Sharing out the kinetic energy in H₆⁵⁺ as a piece of the face-centred cubic lattice

Nuclei 1–6, each of charge 1, are fixed at (0,0,0), (0,2,0), (1,1,0), (2,1,1), (3,0,1) and (3,2,1), in units of 1.2/√2. An electron in ℝ³, at distances r₁, …, r₆ from them, has H = −½Δ − 1/r₁ − … − 1/r₆ in atomic units. How well do fragments of fewer than 6 nuclei bound its ground energy E from below?

Bounds are rounded outwards (lower ones down, upper ones up). Gaps, and the percentages of them closed, come from the printed bounds.

The point group C₂h makes the sites within {1,2,5,6} and {3,4} equivalent. The distances are
site | to 1 | to 2 | to 3 | to 4 | to 5 | to 6
1 | 0 | 1.70 | 1.2 | 2.08 | 2.68 | 3.17
3 | 1.2 | 1.2 | 0 | 1.2 | 2.08 | 2.08

If H is an average of Hamiltonians with charges on fewer sites, E is at least the average of their ground energies, since H's ground state is a trial state for each of these fragments. If each fragment's weight is shared among its images under C₂h, it's enough to match the total charges 4 on {1,2,5,6} and 2 on {3,4}. Single atoms do best with charge 6 each and the weights 2/3 and 1/3, which gives E ≥ −18. For more sites, a search with linear programs picks weights, and charges in steps of 0.5. Beyond pairs it skips some sets of sites, favouring the most spread out. Pairs are certified in spheroidal coordinates, larger fragments by Birman–Schwinger.

With nearest-neighbour pairs:
−½Δ − 4/r₁ − 2/r₃ (sites 1.2 apart) ≥ −9.691, weight 1
Its images average to H, so E ≥ −9.691.

With all pairs:
−½Δ − 3/r₁ − 3/r₄ (sites 2.08 apart) ≥ −6.034, weight 2/3
−½Δ − 3/r₁ − 3/r₆ (sites 3.17 apart) ≥ −5.453, weight 1/3
The charges add up: (2/3)(3) + (1/3)(6) = 4 on {1,2,5,6}; (2/3)(3) = 2 on {3,4}. So E ≥ −(2/3)(6.034) − (1/3)(5.453) ≥ −5.841.

With triples:
−½Δ − 2/r₁ − 2/r₂ − 2/r₄ (sites 1.70, 2.08, 2.08 apart) ≥ −4.515, weight 1
Its images average to H, so E ≥ −4.515.

With quadruples:
−½Δ − 1.5/r₁ − 1.5/r₂ − 1.5/r₄ − 1.5/r₅ (sites 1.70, 2.08, 2.68, 2.08, 3.17, 1.2 apart) ≥ −3.957, weight 2/3
−½Δ − 1.5/r₁ − 1.5/r₃ − 1.5/r₄ − 1.5/r₆ (sites 1.2, 2.08, 3.17, 1.2, 2.08, 1.2 apart) ≥ −4.592, weight 1/3
The charges add up: (2/3)(4.5) + (1/3)(3) = 4 on {1,2,5,6}; (2/3)(1.5) + (1/3)(3) = 2 on {3,4}. So E ≥ −(2/3)(3.957) − (1/3)(4.592) ≥ −4.169.

All 6 nuclei together, with 13 Sturmian shells each, give −3.9260 ≤ E ≤ −3.9224 in 2.0 s. Gaps are measured from −3.9224.
fragments | site sets tried | lower | gap/(−E) | previous gap closed | added time
atoms | 2 | −18 | 359% | – | –
nearest-neighbour pairs | 2 | −9.691 | 147% | 59% | 0.2 s
all pairs | 6 | −5.841 | 49% | 67% | 0.2 s
triples | 5 | −4.515 | 15% | 69% | 6.5 s
quadruples | 6 | −4.169 | 6.3% | 58% | 8.9 s

By weight, the chosen pairs are 2.44 apart, against 1.96 over all 15 pairs. Searching again without one pair and its equivalents takes −5.841 to −6.142 for {1,4} and −5.903 for {1,6}. The pair bound lets each fragment choose its own state, with these uncertified moments:
state | ⟨−½Δ⟩ | ⟨1/r⟩ at 1,2,5,6 | ⟨1/r⟩ at 3,4
{1,4}, charges 3, 3 | 4.17 | 1.70 | 1.70
{1,6}, charges 3, 3 | 4.46 | 1.65 | –
all 6 | 1.0 | 0.664 | 1.16
On average they pay 4.27 of kinetic energy for 10.1 of attraction, where the real state pays 1.0 for 4.9.

The nuclei repel by at least 8.644, so the −5.841 from all pairs, unlike the atoms' bound, puts this geometry above −0.5, the energy of hydrogen and 5 distant bare nuclei.